Closed-form bounds for a 15-site piece of the square lattice in the Hubbard model

The sites, with one orbital each, lie on a square grid:

 1   2   3   4   5
 6   7   8   9  10  11
        12  13  14  15

The 21 nearest-neighbour bonds are 1–2–3–4–5, 6–7–8–9–10–11, 12–13–14–15, 1–6, 2–7, 3–8, 4–9, 5–10, 8–12, 9–13, 10–14 and 11–15. The Hamiltonian is H = −t Σ hᵢⱼ + U Σ nᵢ↑nᵢ↓, where hᵢⱼ = Σσ (c†ᵢσ cⱼσ + h.c.) hops along a bond. Here t = 1 and U = 2, so energies are in units of t.

We bracket E₀, the lowest energy of this finite lattice model with 15 electrons, from the bond graph and its spectrum. Working figures are rounded, while bounds come from interval arithmetic.

Bounds are rounded outwards (lower ones down, upper ones up), and working figures to the nearest. Gaps and percentages come from the printed bounds.

The graph is bipartite, with the eight sites 1, 3, 5, 7, 9, 11, 12 and 14 on one sublattice and seven on the other, so by Lieb's theorem the ground state has spin 1/2. Its adjacency matrix A has three zero eigenvalues, and the others are ±x, where y = x² solves y⁶ − 21y⁵ + 154y⁴ − 493y³ + 706y² − 398y + 70 = 0. So x = 3.0630, 2.3756, 1.6644, 1.4885, 0.8151 and 0.5694. Dropping the repulsion gives E₀ ≥ −2Σx ≥ −19.953.

At half filling the repulsion equals Σ(nᵢ − 1)². Give each site all of its repulsion and half of each hop. Its d neighbours act as one orbital with hopping √d/2, so that star's lowest energy is 0.5 − √(0.25 + d). With six of degree 2, six of degree 3 and three of degree 4, E₀ ≥ −6×1.0000 − 6×1.3028 − 3×1.5616 = −18.5016.

Langer and Mattis's bound splits H − 7.5 by spin, into two copies of Tσ + 0.5Σsᵢ(nᵢσ − ½), where Tσ is one spin's hopping and sᵢ = 2nᵢ,−σ − 1 = ±1 is conserved. With s the diagonal matrix of those signs, each is at least −½tr√(A² + 0.25 − 0.5(As + sA)). Changing sign on one sublattice reverses only the last term, so by concavity it can be dropped:
E₀ ≥ 7.5 − tr√(A² + 0.25) ≈ 7.5 − 2(3.1035 + 2.4276 + 1.7379 + 1.5702 + 0.9562 + 0.7578) − 3×0.5 = −15.1064, and the certified bound is E₀ ≥ −15.107.

For upper bounds, let the two spins fill the negative levels of −A with opposite staggered potentials ±Δ. At Δ = 0.5, with ω = √(x² + Δ²), each eigenvalue ±x contributes −x²/ω to the hopping energy and Δ/ω to the total staggered moment.

x | eigenvalues | ω | x²/ω | Δ/ω
3.0630 | 2 | 3.104 | 3.023 | 0.161
2.3756 | 2 | 2.428 | 2.324 | 0.206
1.6644 | 2 | 1.738 | 1.594 | 0.288
1.4885 | 2 | 1.570 | 1.411 | 0.318
0.8151 | 2 | 0.956 | 0.695 | 0.523
0.5694 | 2 | 0.758 | 0.428 | 0.660
0.0000 | 3 | 0.500 | 0.000 | 1.000

The hopping energy is −18.950, and the moment per site is m = 0.4875. Each site's double occupancy is (1 − mᵢ²)/4, and uneven moments only lower the total, so this spin-density wave's repulsion is at most 7.5(1 − m²) ≈ 5.718, and E₀ ≤ −13.232. A self-consistent unrestricted determinant reaches −13.269, with |n↑ − n↓| = 0.59 (12), 0.57 (5), 0.52 (11), 0.51 (1, 6, 9), 0.50 (15), 0.48 (7), 0.47 (2), 0.46 (14), 0.42 (4, 10), 0.35 (3, 13) and 0.33 (8) on the sites in brackets.

A product of singlets puts the two-electron ground state on 2–3, 4–5, 6–7, 8–12, 9–13, 10–14 and 11–15 (1 − √5 = −1.2361 each), and leaves one electron on site 1. The other 14 bonds average to zero, so E₀ ≤ −8.652.

With the unrestricted determinant, −15.107 ≤ E₀ ≤ −13.269, a gap of 14% of that state's binding energy from separate sites. The ground state is also a trial state at any other U′, with energy E₀ + (U′ − 2)D, where D = Σ⟨nᵢ↑nᵢ↓⟩. Langer and Mattis's bound is −19.953 at U′ = 0 and −9.331 at U′ = 6.5, so (−9.331 + 13.269)/4.5 ≤ D ≤ (−13.269 + 19.953)/2. The mean double occupancy D/15 therefore lies between 0.058 and 0.223.